Raising a lower bound with dressed operators: 7 electrons in 6 orbitals of the radical cation of pyridazine with its C2–H8 bond stretched to 2.45 Å

C₄H₄N₂⁺, the radical cation of pyridazine (SMILES c1ccnnc1, with its heavy atoms numbered from the left), with its C2–H8 bond stretched from 1.08 to 2.45 Å. It lies in the xy plane. Bond lengths in Å: C1–C2 1.38; N4–N5 1.23; C1–C6 1.41. We keep 7 electrons in 6 localized ROHF/6-31G orbitals of the doublet, and freeze the other 34. Filled in the mean field: 1 = σ(C2–H8), 2 = π(N4–N5), 3 = πz(C2–C1–C6). Half filled: 4 = π*(N4–N5). Empty: 5 = πz*(C1–C2), 6 = σ*(C2–H8).

Let a_p and b_p remove an up and a down electron from orbital p, and E_pq = a_p†a_q + b_p†b_q. Then H = Σ h_pq E_pq + ½ Σ (pq|rs) (E_pq E_rs − δ_qr E_ps) is defined by these rounded integrals, with h_pq = h_qp and (pq|rs) = (qp|rs) = (rs|pq). Any others are set to zero. That can drop small repulsion integrals, apart from their mean field, which we add to h. With that and the rounding, this H is only a model of the active space. Energies are in millihartree.
h11 = −2095, h22 = −2562, h33 = −2258, h44 = −2271, h55 = −2024, h66 = −1798, h12 = −40, h14 = −96, h16 = −322, h24 = −7, h26 = 20, h35 = 125, h46 = 72
(11|11) = 449, (11|22) = 162, (11|33) = 279, (11|44) = 166, (11|55) = 343, (11|66) = 431, (22|22) = 528, (22|33) = 221, (22|44) = 496, (22|55) = 229, (22|66) = 147, (33|33) = 389, (33|44) = 218, (33|55) = 396, (33|66) = 245, (44|44) = 500, (44|55) = 224, (44|66) = 154, (55|55) = 460, (55|66) = 297, (66|66) = 491
(12|12) = 4, (13|13) = 11, (14|14) = 14, (15|15) = 24, (16|16) = 167, (24|24) = 171, (25|25) = 2, (26|26) = 3, (35|35) = 95, (36|36) = 6, (45|45) = 3, (46|46) = 12, (56|56) = 14
(11|12) = 3, (11|14) = −33, (11|16) = 63, (11|24) = 11, (11|26) = 7, (11|35) = −78, (11|46) = 16, (22|12) = 4, (22|14) = 49, (22|16) = 31, (22|24) = 21, (22|26) = −17, (22|35) = 3, (22|46) = −38, (33|12) = 3, (33|14) = 3, (33|16) = 87, (33|24) = −6, (33|35) = 4, (33|46) = −14, (44|12) = −4, (44|14) = 48, (44|16) = 25, (44|24) = −25, (44|26) = −12, (44|35) = 5, (44|46) = −35, (55|12) = 6, (55|16) = 124, (55|24) = 4, (55|35) = −49, (55|46) = −15, (66|14) = −43, (66|16) = −32, (66|24) = 12, (66|26) = 9, (66|35) = −62, (66|46) = 36
(12|16) = 6, (12|24) = 23, (12|26) = −2, (12|35) = −3, (13|15) = −15, (13|36) = 7, (13|56) = −11, (14|16) = 14, (14|24) = −5, (14|26) = −3, (14|35) = 6, (14|46) = −10, (15|36) = −10, (15|56) = 18, (16|24) = 2, (16|26) = −3, (16|35) = −44, (16|46) = −31, (24|26) = −15, (24|35) = −10, (24|46) = −4, (26|46) = 3, (36|56) = −8

E₀ is the lowest energy of this finite-basis H for 7 electrons with total spin 1/2. ⟨H⟩ is linear in the moments γ_pq = ⟨E_pq⟩ and Γ(pq|rs) = ⟨E_pq E_rs⟩ − δ_qr γ_ps, the spin-free one- and two-electron reduced density matrices (RDMs). As H is real, we can take the state to be real, with γ_pq = γ_qp and Γ(pq|rs) = Γ(rs|pq) = Γ(qp|sr). Minimizing ⟨H⟩ over all values of the moments that meet a chosen set of necessary conditions is a semidefinite program, and gives a lower bound (the variational 2-RDM method, or bootstrap).

Our operators are the excitations E_pq, the triplet excitations M_pq = √6 b_p†a_q, the singlet pairs S_pq = b_q a_p + b_p a_q, the triplet pairs T_pq = √6 a_q a_p, the hole pairs S† and T†, and c_p = √2 a_p and c†. The square roots only clear fractions. Averaging a state over all directions of its spin leaves γ and Γ unchanged, so we always do so, for trial states too. Then γ and Γ determine the averages of our operators' products, through ⟨a_p†a_q⟩ = γ_pq/2, ⟨a_p†b_r†b_s a_q⟩ = [2Γ(pq|rs) + Γ(ps|rq)]/6 and ⟨a_p†a_r†a_s a_q⟩ = [Γ(pq|rs) − Γ(ps|rq)]/6, and the same with a and b exchanged.

The N-representability conditions that we impose are:
- Sum rules, two for the number of electrons and one for the total spin: Σ γ_pp = 7, Σ_r Γ(pq|rr) = 6γ_pq and Σ Γ(pq|qp) = −12.
- The square O†O has ⟨O†O⟩ ≥ 0 for every real combination O of the operators in a chosen basis, so that their moment matrix ⟨A†B⟩ is positive semidefinite. It has a block for each type of operator, and the constant 1 counts as type E. Complete blocks give the P (S, T), Q (S†, T†) and G (E, M) conditions.

For a cubic operator O, the three-body terms cancel in the anticommutator {O†, O} = O†O + OO†, which we take as its square. So ⟨{O†, O}⟩ ≥ 0 is one more condition on the same moments (Erdahl). Cubic operators in the basis get blocks of their own, with entries ⟨{A†, B}⟩. The blocks Ec and Ma hold the products E_pq c_r (spin 1/2) and M_pq a_r (spin 3/2), and if complete they give the T2 condition. Sc and Ta hold S_pq c_r (spin 1/2) and T_pq a_r (spin 3/2), and give T1. Not all are independent, as S_pq c_r + S_qr c_p + S_rp c_q = 0.

This H is small enough to diagonalize, so we do that first. To make a trial state, we take the main kets of the exact lowest state, and optimize and round their amplitudes. This trial state, which we don't normalize, gives an upper bound. In its kets, pq creates the singlet pair a_p†b_q† + a_q†b_p†, pp creates a_p†b_p†, and a lone p creates a_p†.
ψ = 500|11 22 33 4⟩ − 190|22 33 66 4⟩ + 61|14 22 33 6⟩ − 59|11 22 55 4⟩ − 42|22 33 66 1⟩ + 25|22 55 66 4⟩ + 24|11 22 33 6⟩ − 24|13 22 56 4⟩ + 22|22 33 44 6⟩ − 19|16 22 33 4⟩ − 14|11 22 35 4⟩ − 9|11 33 44 6⟩ − 9|12 33 66 4⟩ − 8|14 22 55 6⟩ − 8|22 33 55 4⟩ + 7|22 33 44 1⟩ + 7|22 35 66 4⟩ − 6|11 35 44 2⟩ − 5|13 22 46 5⟩ + 5|16 22 35 4⟩ + 5|16 22 55 4⟩ + 5|22 55 66 1⟩ − 4|22 35 44 6⟩ − 3|11 22 36 5⟩ + 3|11 33 66 2⟩ + 3|22 35 44 1⟩ + 3|33 44 66 1⟩ + 2|11 22 45 3⟩ − 2|11 22 55 6⟩ − 2|11 33 66 4⟩ − 2|15 22 44 3⟩ + 2|16 22 45 3⟩ − 2|22 33 55 6⟩ − 2|22 44 55 6⟩ − 2|24 33 66 1⟩ − 2|26 33 44 1⟩ + 2|35 44 66 2⟩ − |12 35 44 6⟩
Its energy is U ≈ −10629.063, and its correlation energy, counted from its first ket, is 87. The orbitals hold 1.71, 2.00, 1.96, 0.99, 0.04 and 0.30 electrons. By the gap we mean U minus the lower bound, and by a gain or loss a rise or fall of the lower bound. We also use E₀ to judge our progress and decide when to stop.

We start with every linear and quadratic operator in the basis. The bound is then −10634.85.

The solver's cost grows with the size of the moment matrix, so here we add dressed operators: fixed combinations of up to 4 terms, each of which takes only one row. To find candidates, we take the matrix that each cubic block would have if it were complete, as 1 − θ times its value at the minimizer plus θ times its value in ψ. We search it for small submatrices with a negative eigenvalue, and round the lowest eigenvectors of the most promising. There are three ways to use each: imposing only its own square, adding it to the basis as one operator, so that it can mix with the others in its block, and adding each of its terms separately. Each way includes the one before. At each step we try each candidate as one operator, and keep the one that gains most. Afterwards we compare the three ways for the winner and a random sample of the others. Choices are made before rounding, and ties or very near ties are broken arbitrarily. Gains, losses and computed bounds follow from the rounded gaps, so a very small gain or loss shows as zero. Moments, matrix entries, weights and other diagnostics are each rounded from unrounded values, so they can disagree in the last digits, or show as zero when small. Numbers are computed in floating point unless they are called proved. Proved bounds are rounded outwards, and the windows between them come from the printed numbers, as do percentages. By the minimizer we mean the optimal moments, taken near their analytic centre if they aren't unique.

The dual solution is a certificate: it writes ⟨H⟩ as the bound plus nonnegative terms, such as weighted squares. A term's slack is its value in ψ, so the slacks add up to the gap and show where the bound, or ψ, falls short. In a tight certificate, an operator's square can therefore have a large weight only if the operator nearly annihilates ψ. A certificate's split into squares isn't unique, so squares that we quote in different places can come from different splits.

Step 1. The gap is 5.79. We try 16 candidates, and show 6.
The minimizer has Γ(14|46) = 0.43 (0.26 in ψ; coefficient −20 in ⟨H⟩, counting every term with this moment). For A = M11a6, B = M41a4, C = M14a6 and D = M61a4,
⟨{A†, A}⟩ = 3γ11 − 3Γ(11|11) − Γ(11|66) − 2Γ(16|61) = 0.142
⟨{A†, B}⟩ = −2Γ(14|46) − Γ(16|44) = −0.77, ⟨{B†, B}⟩ = 3γ44 − Γ(11|44) − 2Γ(14|41) − 3Γ(44|44) = 2.78
⟨{A†, C}⟩ = −3Γ(11|14) + Γ(14|66) − Γ(16|64) = −0.10, ⟨{B†, C}⟩ = 3Γ(14|16) = 0.08, ⟨{C†, C}⟩ = 3γ11 − 2Γ(11|44) − 2Γ(11|66) − Γ(14|41) − Γ(16|61) + Γ(44|66) − Γ(46|64) = 2.81
⟨{A†, D}⟩ = −3Γ(16|46) = −0.15, ⟨{B†, D}⟩ = 3γ46 − 2Γ(11|46) − Γ(14|61) − 3Γ(44|46) = −0.02, ⟨{C†, D}⟩ = 3Γ(16|16) = −1.89, ⟨{D†, D}⟩ = 3γ66 + Γ(11|44) − 2Γ(11|66) − Γ(14|41) − Γ(16|61) − 2Γ(44|66) − Γ(46|64) = 2.82
So O = A + 0.3B + 0.1C + 0.1D has ⟨{O†, O}⟩ = −0.10, against 0.11 in ψ.
θ | O | ⟨{O†, O}⟩ | in ψ | gain from its square | as one operator | as separate terms
0 | M11a6 + 0.3 M41a4 + 0.1 M14a6 + 0.1 M61a4 | −0.10 | 0.11 | 0.35 | 0.35 | 0.54
0 | M11a6 + 0.3 M41a4 | −0.067 | 0.12 | 0.22 | 0.22 | 0.29
0.7 | M63a5 + 0.05 M53a6 | −0.016 | 0.0009 | 0.06 | 0.06 | 0.06
0 | M53a5 + 0.2 M61a5 | −0.019 | 0.010 | 0.40 | 0.40 | 0.52
0 | M53a5 + 0.2 M61a5 − 0.2 M65a6 | −0.024 | 0.0067 | 0.60 | 0.60 | 0.67
0.7 | S14c6 − 0.12 S11c4 + 0.1 S66c4 | −0.061 | 0.0081 | 0.10 | 0.10 | 0.18
We keep M53a5 + 0.2 M61a5 − 0.2 M65a6. To see why M53a5 and M61a5 go together, note that (M53a5)†|13 22 56 4⟩ = −(M61a5)†|22 33 66 4⟩. These kets have amplitudes −24 and −190 in ψ, so they cancel in the adjoint of M53a5 + 0.13 M61a5. Its square averages to 0.0052 in ψ, against 0.019 for M53a5 alone.

Step 2. The gap is 5.19. We try 15 candidates, and show 6.
Slack in each block or other part of the certificate, leaving out any that rounds to zero: E 2.3, M 1.4, S 0.7, S† 0.4, T† 0.2, Ma 0.2.
Terms with most slack, taking at most one from each block: the square of M16 − 0.37 M61 + 0.34 M22 − 0.32 M55 + … with weight 16 has 0.9; the square of E16 − 0.76 E35 + 0.57 E55 − 1.09 + … with weight 92 has 0.8; the square of M53a5 + 0.2 M61a5 − 0.2 M65a6 with weight 36 has 0.24.
The minimizer has Γ(14|46) = 0.43 (0.26 in ψ; coefficient −20 in ⟨H⟩). For A = S14c6, B = S46c1, C = S11c4 and D = S66c4,
⟨{A†, A}⟩ = 4 − 2γ11 − 2γ44 − 2γ66 + 2Γ(11|44) + Γ(11|66) + 2Γ(14|41) + Γ(44|66) = 0.23
⟨{A†, B}⟩ = −2 + γ11 + γ44 + γ66 − Γ(11|44) − Γ(14|41) + Γ(16|61) − Γ(44|66) − Γ(46|64) = −0.11, ⟨{B†, B}⟩ = 4 − 2γ11 − 2γ44 − 2γ66 + Γ(11|44) + Γ(11|66) + 2Γ(44|66) + 2Γ(46|64) = 0.04
⟨{A†, C}⟩ = 2γ16 − 2Γ(11|16) + 2Γ(14|46) = 1.00, ⟨{B†, C}⟩ = 2γ16 − 2Γ(11|16) − 2Γ(14|46) − 2Γ(16|44) = −0.55, ⟨{C†, C}⟩ = 8 − 8γ11 − 4γ44 + 4Γ(11|11) + 4Γ(11|44) = 3.76
⟨{A†, D}⟩ = 2γ16 − 2Γ(14|46) − 2Γ(16|44) − 2Γ(16|66) = −0.99, ⟨{B†, D}⟩ = 2γ16 + 2Γ(14|46) − 2Γ(16|66) = 0.55, ⟨{C†, D}⟩ = 4Γ(16|16) = −2.52, ⟨{D†, D}⟩ = 8 − 4γ44 − 8γ66 + 4Γ(44|66) + 4Γ(66|66) = 3.72
So O = A − 0.8B − 0.2C + 0.2D has ⟨{O†, O}⟩ = −0.22, against 0.081 in ψ.
θ | O | ⟨{O†, O}⟩ | in ψ | gain from its square | as one operator | as separate terms
0.7 | E15c3 + 0.1 E65c5 + 0.02 E51c3 | −0.022 | 0.0028 | 0.14 | 0.14 | 0.16
0 | M11a6 + 0.3 M41a4 + 0.1 M14a6 + 0.1 M61a4 | −0.10 | 0.11 | 0.31 | 0.31 | 0.44
0 | S14c6 − 0.8 S46c1 − 0.2 S11c4 + 0.2 S66c4 | −0.22 | 0.081 | 0.25 | 0.25 | 0.26
0.7 | S14c6 − 0.12 S11c4 + 0.1 S66c4 | −0.051 | 0.0081 | 0.06 | 0.06 | 0.12
0 | T14a6 − 0.3 T34a5 | −0.024 | 0.012 | 0.05 | 0.05 | 0.07
0.7 | T13a5 − 0.6 T14a6 + 0.4 T34a5 − 0.4 T35a6 | −0.015 | 0.0040 | 0.01 | 0.01 | 0.12
We keep M11a6 + 0.3 M41a4 + 0.1 M14a6 + 0.1 M61a4. Note that M11a6|14 22 33 6⟩ = −M41a4|11 22 33 4⟩. These kets have amplitudes 61 and 500 in ψ, so they cancel in M11a6 + 0.12 M41a4. Its square averages to 0.053 in ψ, against 0.11 for M11a6 alone.

Step 3. The gap is 4.88. We try 18 candidates, and show 6.
The minimizer has Γ(46|64) = −0.124 (−0.157 in ψ; coefficient 12 in ⟨H⟩) and Γ(14|46) = 0.37 (0.26 in ψ; coefficient −20 in ⟨H⟩). For A = M64a6 and B = M61a4,
⟨{A†, A}⟩ = 3γ66 − Γ(44|66) − 2Γ(46|64) − 3Γ(66|66) = 0.104
⟨{A†, B}⟩ = Γ(14|46) − Γ(16|44) + 3Γ(16|66) = 0.66, ⟨{B†, B}⟩ = 3γ66 + Γ(11|44) − 2Γ(11|66) − Γ(14|41) − Γ(16|61) − 2Γ(44|66) − Γ(46|64) = 2.86
So O = A − 0.2B has ⟨{O†, O}⟩ = −0.046, against 0.055 in ψ.
θ | O | ⟨{O†, O}⟩ | in ψ | gain from its square | as one operator | as separate terms
0.7 | M63a5 + 0.05 M53a6 | −0.017 | 0.0009 | 0.05 | 0.08 | 0.10
0 | M64a6 + 0.3 M61a6 − 0.2 M61a4 + 0.1 M14a6 | −0.10 | 0.054 | 0.09 | 0.18 | 0.21
0 | M64a6 − 0.2 M61a4 | −0.046 | 0.055 | 0.03 | 0.06 | 0.09
0.7 | M63a5 + 0.1 M54a5 + 0.04 M53a6 | −0.018 | 0.0009 | 0.05 | 0.08 | 0.11
0 | M61a6 + 0.2 M44a6 + 0.1 M53a6 − 0.1 M61a4 | −0.071 | 0.056 | 0.22 | 0.24 | 0.26
0.7 | T13a5 − 0.4 T14a6 | −0.012 | 0.0023 | 0.02 | 0.02 | 0.04
We keep M61a6 + 0.2 M44a6 + 0.1 M53a6 − 0.1 M61a4.

Step 4. The gap is 4.64. We try 14 candidates, and show 5.
The minimizer has Γ(45|54) = −0.045 (−0.017 in ψ; coefficient 3 in ⟨H⟩). For A = E45c3 and B = E43c5,
⟨{A†, A}⟩ = 2γ44 − Γ(33|44) + Γ(33|55) + 2Γ(45|54) = −0.03
⟨{A†, B}⟩ = −γ44 − Γ(34|43) + Γ(35|53) − Γ(45|54) = 0.035, ⟨{B†, B}⟩ = 2γ44 + Γ(33|55) + 2Γ(34|43) − Γ(44|55) = −0.02
So O = A − 0.9B has ⟨{O†, O}⟩ = −0.11, against 0.027 in ψ.
θ | O | ⟨{O†, O}⟩ | in ψ | gain from its square | as one operator | as separate terms
0 | E45c3 − 0.9 E43c5 | −0.11 | 0.027 | 0.14 | 0.14 | 0.16
0.7 | M63a5 + 0.05 M53a6 | −0.0086 | 0.00089 | 0.02 | 0.05 | 0.07
0.7 | M63a5 + 0.1 M51a5 + 0.04 M53a6 − 0.01 M35a6 | −0.010 | 0.0006 | 0.02 | 0.06 | 0.22
0.7 | S15c3 − 0.6 S13c5 + 0.1 S33c6 − 0.04 S55c6 | −0.067 | 0.0025 | 0.21 | 0.21 | 0.23
0.7 | T14a6 − 0.5 T13a5 − 0.3 T34a5 + 0.1 T12a6 | −0.043 | 0.012 | 0.13 | 0.13 | 0.20
We keep S15c3 − 0.6 S13c5 + 0.1 S33c6 − 0.04 S55c6. Note that (S13c5)†|13 22 56 4⟩ = (S55c6)†|11 22 33 4⟩ and (S13c5)†|16 22 35 4⟩ = −0.5 (S55c6)†|11 22 33 4⟩. In ψ, |13 22 56 4⟩, |16 22 35 4⟩ and |11 22 33 4⟩ have amplitudes −24, 5 and 500, so they cancel in the adjoint of S13c5 + 0.053 S55c6. Its square averages to 0.017 in ψ, against 0.032 for S13c5 alone.

Step 5. The gap is 4.43. We try 13 candidates, and show 5.
The minimizer has Γ(14|46) = 0.40 (0.26 in ψ; coefficient −20 in ⟨H⟩) and Γ(55|55) = 0.037 (0.029 in ψ). For A = M55a6, B = M61a6, C = M11a6 and D = M44a6,
⟨{A†, A}⟩ = 3γ55 − 3Γ(55|55) − Γ(55|66) − 2Γ(56|65) = −0.016
⟨{A†, B}⟩ = −2Γ(15|56) − Γ(16|55) = 0.028, ⟨{B†, B}⟩ = 3γ66 − Γ(11|66) − 2Γ(16|61) − 3Γ(66|66) = 0.20
⟨{A†, C}⟩ = −Γ(11|55) − 2Γ(15|51) = 0.00, ⟨{B†, C}⟩ = 3γ16 − 3Γ(11|16) − 3Γ(16|66) = −0.02, ⟨{C†, C}⟩ = 3γ11 − 3Γ(11|11) − Γ(11|66) − 2Γ(16|61) = 0.20
⟨{A†, D}⟩ = −Γ(44|55) − 2Γ(45|54) = 0.04, ⟨{B†, D}⟩ = −2Γ(14|46) − Γ(16|44) = −0.70, ⟨{C†, D}⟩ = −Γ(11|44) − 2Γ(14|41) = −0.20, ⟨{D†, D}⟩ = 3γ44 − 3Γ(44|44) − Γ(44|66) − 2Γ(46|64) = 2.95
So O = A − 0.7B − 0.2C − 0.2D has ⟨{O†, O}⟩ = −0.065, against 0.044 in ψ.
θ | O | ⟨{O†, O}⟩ | in ψ | gain from its square | as one operator | as separate terms
0.7 | E43c5 − E45c3 | −0.12 | 0.029 | 0.17 | 0.17 | 0.21
0 | M55a6 − 0.7 M61a6 − 0.2 M11a6 − 0.2 M44a6 | −0.065 | 0.044 | 0.21 | 0.31 | 0.42
0.7 | M13a5 − 0.3 M63a5 + 0.03 M51a3 | −0.031 | 0.0014 | 0.45 | 0.55 | 0.60
0.7 | M13a5 + 0.03 M51a3 | −0.026 | 0.0013 | 0.38 | 0.47 | 0.52
0 | S45c3 − 0.9 S34c5 | −0.11 | 0.027 | 0.17 | 0.18 | 0.20
We keep M13a5 − 0.3 M63a5 + 0.03 M51a3. Note that M13a5|22 33 55 4⟩ = M51a3|11 22 33 4⟩. These kets have amplitudes −8 and 500 in ψ, so they cancel in M13a5 + 0.016 M51a3. Its square averages to 0.00029 in ψ, against 0.0015 for M13a5 alone.

Step 6. The gap is 3.88. We try 12 candidates, and show 5.
Terms with most slack: the square of E16 − 0.66 E35 + 0.47 E55 − 0.64 + … with weight 114 has 0.7; the square of M13a5 + 0.78 M61a6 − 0.77 M11a6 − 0.3 M63a5 + … with weight 6.1 has 0.44.
The minimizer has Γ(45|54) = −0.044 (−0.017 in ψ; coefficient 3 in ⟨H⟩) and γ14 = 0.08 (0.04 in ψ; coefficient −192 in ⟨H⟩). For A = S45c3, B = S34c5 and C = S15c3,
⟨{A†, A}⟩ = 4 − 2γ33 − 2γ44 − 2γ55 + Γ(33|44) + Γ(33|55) + 2Γ(44|55) + 2Γ(45|54) = −0.02
⟨{A†, B}⟩ = −2 + γ33 + γ44 + γ55 − Γ(33|44) − Γ(34|43) + Γ(35|53) − Γ(44|55) − Γ(45|54) = 0.033, ⟨{B†, B}⟩ = 4 − 2γ33 − 2γ44 − 2γ55 + 2Γ(33|44) + Γ(33|55) + 2Γ(34|43) + Γ(44|55) = −0.02
⟨{A†, C}⟩ = −2γ14 + Γ(14|33) + 2Γ(14|55) + 2Γ(15|54) = −0.02, ⟨{B†, C}⟩ = γ14 − Γ(13|34) − Γ(14|33) − Γ(14|55) − Γ(15|54) = 0.01, ⟨{C†, C}⟩ = 4 − 2γ11 − 2γ33 − 2γ55 + Γ(11|33) + 2Γ(11|55) + 2Γ(15|51) + Γ(33|55) = 0.01
So O = A − 0.9B + 0.4C has ⟨{O†, O}⟩ = −0.12, against 0.026 in ψ.
θ | O | ⟨{O†, O}⟩ | in ψ | gain from its square | as one operator | as separate terms
0.7 | E63c5 − 0.5 E65c3 + 0.2 E13c3 − 0.06 E15c5 | −0.046 | 0.0032 | 0.16 | 0.16 | 0.16
0.7 | E63c5 − 0.2 E13c5 + 0.1 E13c3 | −0.026 | 0.0027 | 0.13 | 0.13 | 0.14
0 | S45c3 − 0.9 S34c5 + 0.4 S15c3 | −0.12 | 0.026 | 0.13 | 0.14 | 0.18
0.7 | T13a5 − T14a6 | −0.055 | 0.014 | 0.13 | 0.13 | 0.24
0.7 | T13a5 − 0.9 T14a6 | −0.047 | 0.011 | 0.11 | 0.11 | 0.24
We keep E63c5 − 0.5 E65c3 + 0.2 E13c3 − 0.06 E15c5. Note that (E65c3)†|13 22 56 4⟩ = 2 (E15c5)†|11 22 33 4⟩ and (E65c3)†|13 22 46 5⟩ = −(E15c5)†|11 22 33 4⟩. In ψ, |13 22 56 4⟩, |13 22 46 5⟩ and |11 22 33 4⟩ have amplitudes −24, −5 and 500, so they cancel in the adjoint of E65c3 + 0.086 E15c5. Its square averages to 0.017 in ψ, against 0.032 for E65c3 alone.

Step 7. The gap is 3.72. We try 13 candidates, and show 6.
The minimizer has Γ(45|54) = −0.044 (−0.017 in ψ; coefficient 3 in ⟨H⟩). For A = E43c5 and B = E45c3,
⟨{A†, A}⟩ = 2γ44 + Γ(33|55) + 2Γ(34|43) − Γ(44|55) = −0.02
⟨{A†, B}⟩ = −γ44 − Γ(34|43) + Γ(35|53) − Γ(45|54) = 0.033, ⟨{B†, B}⟩ = 2γ44 − Γ(33|44) + Γ(33|55) + 2Γ(45|54) = −0.02
So O = A − B has ⟨{O†, O}⟩ = −0.11, against 0.029 in ψ.
θ | O | ⟨{O†, O}⟩ | in ψ | gain from its square | as one operator | as separate terms
0 | E43c5 − E45c3 | −0.11 | 0.029 | 0.14 | 0.14 | 0.16
0.7 | E43c5 − 0.8 E45c3 − 0.3 E63c5 | −0.091 | 0.023 | 0.10 | 0.12 | 0.16
0.7 | E43c5 − 0.8 E45c3 | −0.085 | 0.023 | 0.12 | 0.12 | 0.16
0.7 | S11c6 + S46c1 − 0.4 S14c6 − 0.15 S66c4 | −0.084 | 0.0091 | 0.06 | 0.06 | 0.09
0.7 | S46c1 + 0.7 S11c6 − 0.07 S66c4 | −0.048 | 0.0068 | 0.04 | 0.04 | 0.06
0.7 | T13a5 − 0.6 T14a6 − 0.4 T35a6 | −0.025 | 0.0050 | 0.03 | 0.03 | 0.13
We keep E43c5 − E45c3. Since E45c3 takes an electron from the nearly empty πz*(C1–C2), and its adjoint puts an electron into the nearly full πz(C2–C1–C6), both nearly annihilate ψ, and its square averages to only 0.015 there.

Step 8. The gap is 3.58. We try 15 candidates, and show 4.
The minimizer has Γ(14|46) = 0.37 (0.26 in ψ; coefficient −20 in ⟨H⟩). For A = M51a5, B = M11a6, C = M41a4 and D = M53a6,
⟨{A†, A}⟩ = 3γ55 − Γ(11|55) − 2Γ(15|51) − 3Γ(55|55) = 0.029
⟨{A†, B}⟩ = −2Γ(15|56) − Γ(16|55) = 0.022, ⟨{B†, B}⟩ = 3γ11 − 3Γ(11|11) − Γ(11|66) − 2Γ(16|61) = 0.168
⟨{A†, C}⟩ = −Γ(44|55) − 2Γ(45|54) = 0.029, ⟨{B†, C}⟩ = −2Γ(14|46) − Γ(16|44) = −0.64, ⟨{C†, C}⟩ = 3γ44 − Γ(11|44) − 2Γ(14|41) − 3Γ(44|44) = 2.79
⟨{A†, D}⟩ = Γ(13|56) − Γ(16|53) = 0.142, ⟨{B†, D}⟩ = −Γ(11|35) − 2Γ(13|51) = −0.06, ⟨{C†, D}⟩ = 0, ⟨{D†, D}⟩ = 3γ55 − 2Γ(33|55) + Γ(33|66) − Γ(35|53) − Γ(36|63) − 2Γ(55|66) − Γ(56|65) = 0.94
So O = A − 0.9B − 0.2C − 0.2D has ⟨{O†, O}⟩ = −0.046, against 0.057 in ψ.
θ | O | ⟨{O†, O}⟩ | in ψ | gain from its square | as one operator | as separate terms
0 | M51a5 − 0.9 M11a6 − 0.2 M41a4 − 0.2 M53a6 | −0.046 | 0.057 | 0.08 | 0.14 | 0.24
0.7 | M55a6 + 0.6 M51a5 − 0.5 M43a5 + 0.03 M51a3 | −0.043 | 0.0066 | 0.04 | 0.05 | 0.20
0 | S46c1 + 0.8 S11c6 − 0.5 S14c6 − 0.2 S66c4 | −0.093 | 0.018 | 0.09 | 0.09 | 0.17
0 | S33c5 − 0.6 S11c5 − 0.2 S66c5 | −0.039 | 0.025 | 0.06 | 0.06 | 0.08
We keep M51a5 − 0.9 M11a6 − 0.2 M41a4 − 0.2 M53a6.

Step 9. The gap is 3.44. We try 15 candidates, and show 5.
Slack by part: E 1.78, M 0.29, S 0.38, S† 0.20, T† 0.01, Ec 0.05, Ma 0.68, Sc 0.05.
The minimizer has Γ(11|14) = 0.05 (0.00 in ψ; coefficient −66 in ⟨H⟩). For A = S11c6, B = S46c1, C = S14c6 and D = S66c4,
⟨{A†, A}⟩ = 8 − 8γ11 − 4γ66 + 4Γ(11|11) + 4Γ(11|66) = 0.033
⟨{A†, B}⟩ = 2γ14 − 2Γ(11|14) − 2Γ(14|66) − 2Γ(16|64) = −0.049, ⟨{B†, B}⟩ = 4 − 2γ11 − 2γ44 − 2γ66 + Γ(11|44) + Γ(11|66) + 2Γ(44|66) + 2Γ(46|64) = 0.037
⟨{A†, C}⟩ = −4γ14 + 4Γ(11|14) + 2Γ(14|66) = 0.062, ⟨{B†, C}⟩ = −2 + γ11 + γ44 + γ66 − Γ(11|44) − Γ(14|41) + Γ(16|61) − Γ(44|66) − Γ(46|64) = −0.084, ⟨{C†, C}⟩ = 4 − 2γ11 − 2γ44 − 2γ66 + 2Γ(11|44) + Γ(11|66) + 2Γ(14|41) + Γ(44|66) = 0.21
⟨{A†, D}⟩ = −4Γ(14|16) = −0.07, ⟨{B†, D}⟩ = 2γ16 + 2Γ(14|46) − 2Γ(16|66) = 0.38, ⟨{C†, D}⟩ = 2γ16 − 2Γ(14|46) − 2Γ(16|44) − 2Γ(16|66) = −0.82, ⟨{D†, D}⟩ = 8 − 4γ44 − 8γ66 + 4Γ(44|66) + 4Γ(66|66) = 3.74
So O = A + B − 0.6C − 0.2D has ⟨{O†, O}⟩ = −0.10, against 0.014 in ψ.
θ | O | ⟨{O†, O}⟩ | in ψ | gain from its square | as one operator | as separate terms
0 | E54c4 − 0.1 E54c6 − 0.1 E56c4 | −0.0055 | 0.0028 | 0.03 | 0.03 | 0.04
0 | S11c6 + S46c1 − 0.6 S14c6 − 0.2 S66c4 | −0.10 | 0.014 | 0.07 | 0.07 | 0.14
0.7 | S11c6 + 0.9 S46c1 − 0.5 S14c6 − 0.16 S66c4 | −0.081 | 0.0089 | 0.06 | 0.07 | 0.14
0 | T14a6 − 0.8 T35a6 − 0.3 T34a5 | −0.015 | 0.013 | 0.01 | 0.01 | 0.01
0.7 | T13a5 + 0.9 T35a6 | −0.0046 | 0.00027 | 0.01 | 0.01 | 0.01
We keep S11c6 + S46c1 − 0.6 S14c6 − 0.2 S66c4.

Step 10. The gap is 3.37. We try 17 candidates, and show 6.
The minimizer has Γ(14|46) = 0.36 (0.26 in ψ; coefficient −20 in ⟨H⟩) and Γ(46|64) = −0.134 (−0.157 in ψ; coefficient 12 in ⟨H⟩). For A = M64a6, B = M61a6, C = M61a4 and D = M14a6,
⟨{A†, A}⟩ = 3γ66 − Γ(44|66) − 2Γ(46|64) − 3Γ(66|66) = 0.151
⟨{A†, B}⟩ = −Γ(14|66) − 2Γ(16|64) = −0.013, ⟨{B†, B}⟩ = 3γ66 − Γ(11|66) − 2Γ(16|61) − 3Γ(66|66) = 0.16
⟨{A†, C}⟩ = Γ(14|46) − Γ(16|44) + 3Γ(16|66) = 0.655, ⟨{B†, C}⟩ = Γ(11|46) − Γ(14|61) − 3Γ(46|66) = 0.20, ⟨{C†, C}⟩ = 3γ66 + Γ(11|44) − 2Γ(11|66) − Γ(14|41) − Γ(16|61) − 2Γ(44|66) − Γ(46|64) = 2.81
⟨{A†, D}⟩ = 3γ16 − Γ(14|46) − 2Γ(16|44) − 3Γ(16|66) = −0.64, ⟨{B†, D}⟩ = −3Γ(14|16) = −0.05, ⟨{C†, D}⟩ = 3Γ(16|16) = −1.85, ⟨{D†, D}⟩ = 3γ11 − 2Γ(11|44) − 2Γ(11|66) − Γ(14|41) − Γ(16|61) + Γ(44|66) − Γ(46|64) = 2.81
So O = A + 0.3B − 0.2C + 0.1D has ⟨{O†, O}⟩ = −0.045, against 0.054 in ψ.
θ | O | ⟨{O†, O}⟩ | in ψ | gain from its square | as one operator | as separate terms
0 | E41c6 + 0.3 E41c1 − 0.3 E46c6 | −0.014 | 0.056 | 0.00 | 0.02 | 0.03
0 | M64a6 + 0.3 M61a6 − 0.2 M61a4 + 0.1 M14a6 | −0.045 | 0.054 | 0.04 | 0.15 | 0.23
0 | S14c6 + 0.9 S44c1 + 0.3 S66c4 | −0.092 | 0.037 | 0.11 | 0.11 | 0.14
0.7 | S14c6 + 0.8 S44c1 − 0.8 S44c6 + 0.3 S66c4 | −0.14 | 0.019 | 0.17 | 0.19 | 0.24
0 | S14c6 − 0.5 S44c6 + 0.2 S66c4 − 0.1 S11c4 | −0.077 | 0.035 | 0.08 | 0.09 | 0.11
0.7 | T13a5 + T35a6 − 0.5 T14a6 | −0.022 | 0.0040 | 0.01 | 0.01 | 0.01
We keep S14c6 + 0.8 S44c1 − 0.8 S44c6 + 0.3 S66c4.

Step 11. The gap is 3.18. We try 16 candidates, and show 6.
θ | O | ⟨{O†, O}⟩ | in ψ | gain from its square | as one operator | as separate terms
0 | M11a4 − M13a5 + 0.4 M33a4 | −0.037 | 0.039 | 0.01 | 0.04 | 0.04
0 | M11a4 − 0.7 M13a5 + 0.4 M33a4 | −0.030 | 0.038 | 0.01 | 0.04 | 0.04
0 | S44c3 − 0.2 S46c3 | −0.026 | 0.011 | 0.04 | 0.04 | 0.04
0.7 | S46c1 + 0.9 S66c1 + 0.13 S11c4 | −0.066 | 0.011 | 0.09 | 0.13 | 0.17
0 | S46c1 + 0.7 S66c1 + 0.1 S11c4 | −0.050 | 0.0090 | 0.07 | 0.10 | 0.17
0 | T14a6 − 0.6 T35a6 | −0.020 | 0.014 | 0.01 | 0.01 | 0.02
We keep S46c1 + 0.9 S66c1 + 0.13 S11c4.

Step 12. The gap is 3.05. We try 12 candidates, and show 5.
θ | O | ⟨{O†, O}⟩ | in ψ | gain from its square | as one operator | as separate terms
0 | M11a4 + 0.8 M41a6 + 0.4 M11a6 + 0.2 M61a6 | −0.018 | 0.045 | 0.00 | 0.07 | 0.09
0 | M11a4 + 0.7 M41a6 + 0.3 M11a6 | −0.0091 | 0.047 | 0.00 | 0.06 | 0.08
0.7 | S33c5 − 0.3 S16c5 − 0.1 S11c5 | −0.018 | 0.0020 | 0.07 | 0.07 | 0.08
0 | S16c5 + 0.3 S11c5 + 0.1 S14c5 + 0.1 S66c3 | −0.022 | 0.0076 | 0.23 | 0.23 | 0.26
0 | S16c5 + 0.3 S11c5 + 0.1 S66c3 | −0.017 | 0.011 | 0.14 | 0.14 | 0.17
We keep S16c5 + 0.3 S11c5 + 0.1 S14c5 + 0.1 S66c3.

Step 13. The gap is 2.821. We try 16 candidates, and show 6.
θ | O | ⟨{O†, O}⟩ | in ψ | gain from its square | as one operator | as separate terms
0.7 | E15c3 − 0.7 E13c5 + 0.2 E65c5 − 0.08 E63c3 | −0.022 | 0.0049 | 0.020 | 0.036 | 0.058
0 | M13a5 + 0.04 M51a3 | −0.0053 | 0.0033 | 0.035 | 0.045 | 0.046
0 | S45c3 + 0.5 S13c5 + 0.5 S56c3 − 0.1 S33c6 | −0.036 | 0.019 | 0.026 | 0.106 | 0.144
0 | S45c3 + 0.4 S56c3 | −0.019 | 0.020 | 0.009 | 0.080 | 0.087
0.7 | S56c3 − 0.1 S55c1 + 0.04 S33c1 + 0.03 S55c6 | −0.016 | 0.0032 | 0.062 | 0.110 | 0.287
0 | S44c1 − 0.6 S46c1 + 0.1 S66c4 | −0.021 | 0.0086 | 0.010 | 0.015 | 0.062
We keep S56c3 − 0.1 S55c1 + 0.04 S33c1 + 0.03 S55c6. Since S56c3 takes an electron from the nearly empty πz*(C1–C2), and its adjoint puts an electron into the nearly full πz(C2–C1–C6), both nearly annihilate ψ, and its square averages to only 0.031 there.

With 13 dressed operators, the bound is −10631.774 and the gap is 2.711. We stop here to keep the program small. The operators' squares alone would leave a gap of 2.902, and their separate terms (39 operators) would leave 2.068.
For comparison, a greedy search with up to 13 plain operators, which also adds many operators at once and prunes them, picks these, with the gap after each: M11a6, M41a4, M53a5, M61a4, M61a5 and M64a6 → 4.57; M31a5 → 4.35; S55c3 and S66c3 → 3.96; S14c3 → 3.82; M55a6 → 3.72; M11a5 → 3.64; M51a5 → 3.52.

Completing every cubic block would leave a gap of 0.611.

The sum-of-squares certificate for the conditions that we chose, rounded to rational numbers and verified in exact arithmetic, proves E₀ ≥ −10631.774. These are some of its main squares:
weight | operator | slack
210 | E35 − 0.31 E11 − 0.26 E66 + 0.56 + … | 0.35
99 | E16 − 0.41 E66 + 0.38 E61 + 0.28 E55 + … | 0.39
72 | E24 + 0.74 E66 + 0.73 E11 − 2.02 + … | 0.14
37 | S66 − 0.49 S16 + 0.34 S11 − 0.17 S14 + … | 0.05
21 | E66 + E11 − 0.7 E44 − 1.31 + … | 0.06
21 | S11† + 0.35 S66† + 0.34 S16† − 0.24 S35† + … | 0.07

With the trial state, we have proved −10631.774 ≤ E₀ ≤ −10629.062, a window of 2.712, or 3.1% of ψ's correlation energy. Our earlier diagonalization gave E₀ ≈ −10629.187, so the lower bound is off by 2.587 and the upper by 0.125.